Quantum Max Cut on a 4-regular graph with 13 vertices and 26 edges

On 13 qubits, hᵢⱼ = (1 − SWAPᵢⱼ)/2 projects on a singlet. Bound the top eigenvalue λ of Σ hᵢⱼ over the 26 edges 1–2, 1–4, 1–8, 1–9, 2–3, 2–5, 2–11, 3–4, 3–7, 3–12, 4–5, 4–13, 5–6, 5–10, 6–7, 6–8, 6–11, 7–8, 7–13, 8–9, 9–10, 9–12, 10–11, 10–13, 11–12, 12–13.

Bounds are rounded outwards (lower ones down, upper ones up). Percentages come from the printed bounds, and the share of λ that the matching achieves is rounded down.

Any state's score bounds λ from below. A maximum cut, {1,3,5,8,9,11,13} | {2,4,6,7,10,12}, misses 1–8, 1–9, 6–7, 8–9, and scores 22/2 as a product state. Singlets on the matching 1–9, 2–11, 3–12, 4–13, 5–10, 6–7 leave 1/4 on the other edges, and score 6 + 20/4 = 11.

From above, a star of d edges has Σh ≤ (d+1)/2, so the positive parts of 2⟨h⟩ − 1 form a fractional matching. Its dual, yᵢ + yⱼ ≥ 1 with y = 1/2 on every vertex, gives λ ≤ (26 + 6.5)/2 = 16.25.

Squares of Hermitian operators are nonnegative, and expand by h² = h and {hᵢⱼ, hᵢₖ} = (hᵢⱼ + hᵢₖ − hⱼₖ)/2. Images are under the 8 symmetries generated by (2 4)(3 5)(6 7)(10 12)(11 13) and (1 7 9 6)(2 3 12 11)(4 13 10 5).
  (6 − 3(h₁,₂ + h₁,₄) − 2h₁,₈ − h₁,₉)² = 36 − 18(h₁,₂ + h₁,₄) − 13h₁,₈ − 7h₁,₉ − 4.5h₂,₄ − 3(h₂,₈ + h₄,₈) − 1.5(h₂,₉ + h₄,₉) − h₈,₉, weight 3, 4 images
  (8 − 4h₁,₂ − 3(h₂,₃ + h₂,₅ + h₂,₁₁))² = 64 − 30h₁,₂ − 24(h₂,₃ + h₂,₅ + h₂,₁₁) − 6(h₁,₃ + h₁,₅ + h₁,₁₁) − 4.5(h₃,₅ + h₃,₁₁ + h₅,₁₁), weight 3, 8 images
  (3 − 2(h₁,₈ + h₁,₉ + h₈,₉))² = 9 − 6(h₁,₈ + h₁,₉ + h₈,₉), weight 17, 2 images
The weighted sum is ≥ 0, with constant 4×3×36 + 8×3×64 + 2×17×9 = 2274. Dropping non-edges, each coefficient of −h should reach 144:
  8 edges like 1–2: 3×18 + 3×30 = 144
  1–8, 6–8, 7–8, 8–9: 3×13 + 3×1 + 17×6 = 144
  1–9, 6–7: 2×3×7 + 17×6 = 144
  8 edges like 2–3: 2×3×24 = 144
  2–5, 3–4, 10–11, 12–13: 2×3×24 = 144
So λ ≤ 2274/144 < 15.7917.

Diagonalization certifies 13.8897 ≤ λ ≤ 13.8898. Measured from the lower end, the stars are 17% off and these squares 14%. At level k of a hierarchy, a semidefinite program finds the best sum of squares of degree-k polynomials in Paulis or swaps:
  Pauli level 1 (14 moments): λ ≤ 20.8488, 50% off
  swap level 1 (311 moments, 0.1 s): λ ≤ 14.7350, 6.1% off
  Pauli level 2 (311 moments, 0.4 s): λ ≤ 14.3781, 3.5% off

Uncertified ⟨h⟩ at swap level 1 (in brackets, the top eigenstate), for one edge of each symmetry class: 0.61 (0.58) on 1–2, 0.52 (0.51) on 1–8, 0.39 (0.07) on 1–9, 0.57 (0.58) on 2–3, 0.59 (0.60) on 2–5. The relaxation puts 24.372 on the 78 pairs within {1…13}, where a total spin ≥ 1/2 allows (13 − 1)(13 + 3)/8 = 24. That constraint alone gives 14.5196, closing 25% of the gap.

Total spin 13/2 scores 0. For each lower total spin S, the top eigenvalue, and its bound from swap level 1 with ⟨hS²⟩ = S(S+1)⟨h⟩ imposed:
  S = 11/2, irrep [12,1], dimension 13 − 1 = 12: x/2 ≈ 3.725, where x² − 10x + 19 = 0; bound 3.758
  S = 9/2, irrep [11,2], dimension 78 − 13 = 65: 6.918; bound 7.213
  S = 7/2, irrep [10,3], dimension 286 − 78 = 208: 9.440; bound 10.027
  S = 5/2, irrep [9,4], dimension 715 − 286 = 429: 11.584; bound 12.139
  S = 3/2, irrep [8,5], dimension 1287 − 715 = 572: 13.084; bound 13.629
  S = 1/2, irrep [7,6], dimension 1716 − 1287 = 429: 13.890; bound 14.520
Only S = 1/2 has a bound reaching λ.

By the printed squares alone, the matching achieves 11/15.7917 ≥ 69.6% of λ. With an integral matching the star formula would read (26 + 6)/2 = 16, and the squares prove that too.